Sturmian bounds for H₈⁷⁺ as a piece of the triangular lattice

Nuclei 1–8, each of charge 1, are fixed in the xy plane at (0,1), (2,1), (4,1), (4,3), (5,0), (5,2), (7,2) and (9,2), with x in units of 0.4 and y in units of 0.4√3. An electron in ℝ³, at distances r₁, …, r₈ from them, has H = −½Δ − 1/r₁ − … − 1/r₈ in atomic units. We enclose its ground energy E.

Bounds are rounded outwards (lower ones down, upper ones up), and the ratios Mv/v up for E's lower bound and down for its upper one. Gaps and percentages of −E come from the printed bounds.

The point group C₂h makes the sites within {1,8}, {2,7}, {3,6} and {4,5} equivalent. The table gives the distances Rᵢⱼ, the potential of the other charges Zⱼ, and ⟨H⟩ (rounded up) in each nucleus's own 1s orbital. Distances, overlaps and matrices are shown rounded, but used unrounded.
site | to 1 | to 2 | to 3 | to 4 | to 5 | to 6 | to 7 | to 8 | Σ Zⱼ/Rᵢⱼ | 1s energy
1 | 0 | 0.8 | 1.6 | 2.12 | 2.12 | 2.12 | 2.88 | 3.67 | 3.91 | −3.82
2 | 0.8 | 0 | 0.8 | 1.6 | 1.39 | 1.39 | 2.12 | 2.88 | 5.39 | −4.67
3 | 1.6 | 0.8 | 0 | 1.39 | 0.8 | 0.8 | 1.39 | 2.12 | 6.29 | −5.12
4 | 2.12 | 1.6 | 1.39 | 0 | 2.12 | 0.8 | 1.39 | 2.12 | 4.74 | −4.43
Site 3 gives E ≤ −5.12, and merging all 8 units of charge gives E ≥ −32.

In the inner product of −½Δ + k²/2, k/rᵢ = Σₙ Pᵢₙ/n, where Pᵢₙ projects on the n² Sturmians of shell n about site i (hydrogen orbitals, all with exponent k). So H ≥ −k²/2 exactly when K = Σ ZᵢPᵢₙ/n is at most k (Birman–Schwinger). Past shell N, replacing 1/n by 1/(N+1) raises K and gives a lower bound on E, while replacing it by 0 gives an upper bound. As Σₙ Pᵢₙ = 1, either leaves a finite matrix.

For N = 1, K ≤ 4 + ½Σ ZᵢPᵢ₁, and that sum's nonzero eigenvalues are those of Mᵢⱼ = S(Rᵢⱼ)Zⱼ, with the overlap S(R) = (1+kR)e^(−kR). For a positive v, the top one lies between the least and greatest (Mv)ᵢ/vᵢ (Collatz–Wielandt). At k = 4.7, S(0.8) = 0.111, S(1.39) = 0.011, S(1.6) = 0.0046, S(2.12) = 0.00052 and the rest are under 0.0005. Here are M, with its columns summed over equivalent sites, and a v:
M | 1,8 | 2,7 | 3,6 | 4,5 | v | Mv/v
1 | 1.000 | 0.111 | 0.005 | 0.001 | 1 | 1.118
2 | 0.111 | 1.001 | 0.122 | 0.016 | 1 | 1.250
3 | 0.005 | 0.122 | 1.111 | 0.122 | 1 | 1.360
4 | 0.001 | 0.016 | 0.122 | 1.001 | 1 | 1.140
So K ≤ 4 + 1.360/2 ≤ 4.7, and E ≥ −11.045.
For the upper bound, K ≥ Σ ZᵢPᵢ₁. At k = 2.3, S(0.8) = 0.451, S(1.39) = 0.173, S(1.6) = 0.118, S(2.12) = 0.045, S(2.88) = 0.010 and S(3.67) = 0.0021. Here are M, with its columns summed over equivalent sites, and a v:
M | 1,8 | 2,7 | 3,6 | 4,5 | v | Mv/v
1 | 1.002 | 0.461 | 0.163 | 0.090 | 1 | 2.594
2 | 0.461 | 1.045 | 0.624 | 0.291 | 2 | 2.502
3 | 0.163 | 0.624 | 1.451 | 0.624 | 3 | 2.337
4 | 0.090 | 0.291 | 0.624 | 1.045 | 2 | 2.317
So K reaches 2.317 ≥ 2.3, and E ≤ −2.645.

More shells, with k tuned, give these bounds in interval arithmetic. Only functions invariant under C₂h are needed, as the ground state is positive.
N | functions | tail 8/(N+1) | lower | upper | gap/(−E) | time
1 | 4 | 4 | −10.8 | −2.7 | 128% | 20 ms
2 | 16 | 8/3 | −7.29 | −4.24 | 48% | 10 ms
3 | 40 | 2 | −6.59 | −5.34 | 20% | 20 ms
4 | 80 | 8/5 | −6.42 | −5.93 | 7.7% | 20 ms
6 | 224 | 8/7 | −6.352 | −6.282 | 1.1% | 60 ms
8 | 480 | 8/9 | −6.342 | −6.321 | 0.33% | 0.2 s
12 | 1456 | 8/13 | −6.3376 | −6.3319 | 0.090% | 1.8 s
13 | 1820 | 4/7 | −6.3372 | −6.3327 | 0.071% | 2.8 s
From N = 8 to 13 the gap falls like N^−3.2. The upper bound passes site 3's −5.12 by N = 3. An uncertified Ritz calculation in 380 Gaussians gives −6.3355.

A cut only misprices the weight beyond it. Here, uncertified, are the N = 13 trial state's weights ⟨Pᵢₙ⟩ in percent, the Gaussians' ⟨1/rᵢ⟩ = −∂E/∂Zᵢ, and the same derivative of the N = 2 lower bound.
site | n=1 | 2 | 3 | 4 | 5 | 6 | n>6 | ⟨1/rᵢ⟩ | at N=2
1 | 1.1 | 5.9 | 18.1 | 29.6 | 26.0 | 11.6 | 7.7 | 0.570 | 1.01
2 | 12.7 | 27.9 | 33.9 | 17.9 | 4.7 | 1.3 | 1.6 | 0.978 | 1.33
3 | 41.7 | 38.9 | 15.2 | 3.1 | 0.5 | 0.2 | 0.4 | 1.50 | 1.89
4 | 9.2 | 28.1 | 37.5 | 18.9 | 3.7 | 1.1 | 1.5 | 0.929 | 1.24
So ⟨−½Δ⟩ ≈ −6.335 + 2×0.570 + 2×0.978 + 2×1.50 + 2×0.929 ≈ 1.6. Cutting only some sites from 8 shells to 2 drops the lower bound from −6.342 to −6.814 for {1,8} (7.5% of −E), −6.475 for {2,7} (2.1%), −6.471 for {4,5} (2.0%) and −6.368 for {3,6} (0.41%).

Taking one nucleus away, with the others fixed, releases its repulsion less the rise in E:
removed | N | new E | repulsion lost | net energy released
1 | 8 | [−5.800, −5.785] | [3.9118, 3.9119] | [3.359, 3.380]
2 | 8 | [−5.495, −5.475] | [5.3875, 5.3876] | [4.525, 4.550]
3 | 8 | [−5.076, −5.054] | [6.2908, 6.2909] | [5.007, 5.035]
4 | 8 | [−5.502, −5.481] | [4.7357, 4.7358] | [3.879, 3.906]
Losing nucleus 3 provably releases most among these.